Is there a gap in a four-state chain with the moves 12 ↔ 30 and 22 ↔ 31?

Each site of an infinite chain has the states |0⟩, |1⟩, |2⟩, |3⟩, and H = Σhᵢ, where hᵢ acts on 2 consecutive sites as P₁ + P₂ + P₃, with orthogonal projectors on
P₁: 2|12⟩ + 3|30⟩
P₂: 3|22⟩ − 2|31⟩
P₃: |21⟩
Bound Δ, the infimum of the positive spectrum over all finite defects and domain walls between zero-energy states.

All bounds are rounded outwards (lower ones down, upper ones up). The percentage width comes from the printed bounds.

The moves conserve the count N(1) + 2N(2) + 3N(3). Up to period 3, the repeating patterns on which no term acts are 0, 1, 3, 01, 02, 23, 001, 002, 011, 032 and 233.

Upper bounds. H maps a finite defect in such patterns only to other shapes and positions of it, and any positive level among these is at least Δ. A search of thousands of defects for low levels gave these examples:
- …000 3 000… and …000 12 000… form a closed class, which stays in place. On it 13H = [[9,6], [6,4]]. Here there is 1 zero mode, and the next level is 1.
- …333 111… and …333 22 111… form a closed class, which stays in place. On it 13H = [[4,−6], [−6,22]]. Here the lowest level is (13 − 3√13)/13 ≤ 0.1680.
- …333 13 000…, …333 223 000…, …333 112 000… and …333 2212 000… form a closed class, which stays in place. On it 13H = [[13,−6,6,0], [−6,18,0,6], [6,0,8,−6], [0,6,−6,26]]. Here the lowest level is at most 0.120620, a root of 169x³ − 676x² + 676x − 72.

On 3 sites, h₁+h₂ splits the strings on which it acts into connected classes:
012 030 (and 7 more with this spectrum): [[4,6], [6,9]]/13, eigenvalues 0, 1
021 (and 4 more with this spectrum): 1
121 301 (and 1 more with this spectrum): [[17,6], [6,9]]/13, characteristic polynomial 13x² − 26x + 9, eigenvalues (13 − 2√13)/13, (13 + 2√13)/13
122 131 302: [[13,−6,6], [−6,4,0], [6,0,9]]/13, eigenvalues 0, 7/13, 19/13
221 311: [[22,−6], [−6,4]]/13, characteristic polynomial 13x² − 26x + 4, eigenvalues (13 − 3√13)/13, (13 + 3√13)/13
222 231 312 330: [[18,−6,−6,0], [−6,4,0,0], [−6,0,8,6], [0,0,6,9]]/13, characteristic polynomial x(x − 1)(169x² − 338x + 72), eigenvalues 0, (13 − √97)/13, 1, (13 + √97)/13

Lower bounds. Let εₘ be the least nonzero level of m consecutive terms with open ends. Terms more than 1 apart commute, so their products are ≥ 0, and ‖h‖ ≤ 1. Squaring the block and adding its translates, as Knabe did, then gives Δ ≥ (mεₘ − 1)/(m − 1), which no length below makes positive. More flexibly, a semidefinite program makes Σᵢⱼhᵢhⱼ/(m − |i − j|) − γΣhᵢ/m + Y⊗1 − 1⊗Y ≥ 0 on the block, where Y acts on the excited states of m − 1 terms, within each class of strings that they connect. Over all translates Y cancels and only distant products are missing, so H² ≥ γH and Δ ≥ γ.
m | largest matrix | εₘ ≥ | in the class of | unknowns in Y | γ | seconds
2 | 4 | 0.1679 | 221 | 3 | fails (≈ −0.47) | 0.03
3 | 7 | 0.1206 | 2212 | 31 | 0.0183 | 0.3
4 | 13 | 0.1206 | 02212 | 216 | 0.1143 | 2
5 | 24 | 0.1206 | 002212 | 1297 | 0.120619 | 8

What mattered at m = 5. Each version of that inequality is limited by a worst block state (uncertified), whose products at distance 0, 1, … add up to about the best γ, in units of its energy. With Y = 0 it has 13, 28, 31, 24, 4% of its energy on successive terms (averaged over degenerate states), whereas Y forces equal shares.
version | % of its energy in the leading parts of h | products by distance | γ
Y = 0 | P₃: 54, P₂: 37, P₁: 9 | 1.000, −1.155, 0.079, ≈0, ≈0 | none
no products beyond distance 1 | P₂: 70, P₃: 27, P₁: 3 | 1.000, −1.108 | none
full | P₃: 54, P₂: 36, P₁: 10 | 1.000, −0.944, 0.065, ≈0, ≈0 | 0.120619

So 0.120619 ≤ Δ ≤ 0.120620, a width of under 0.001% of the upper bound.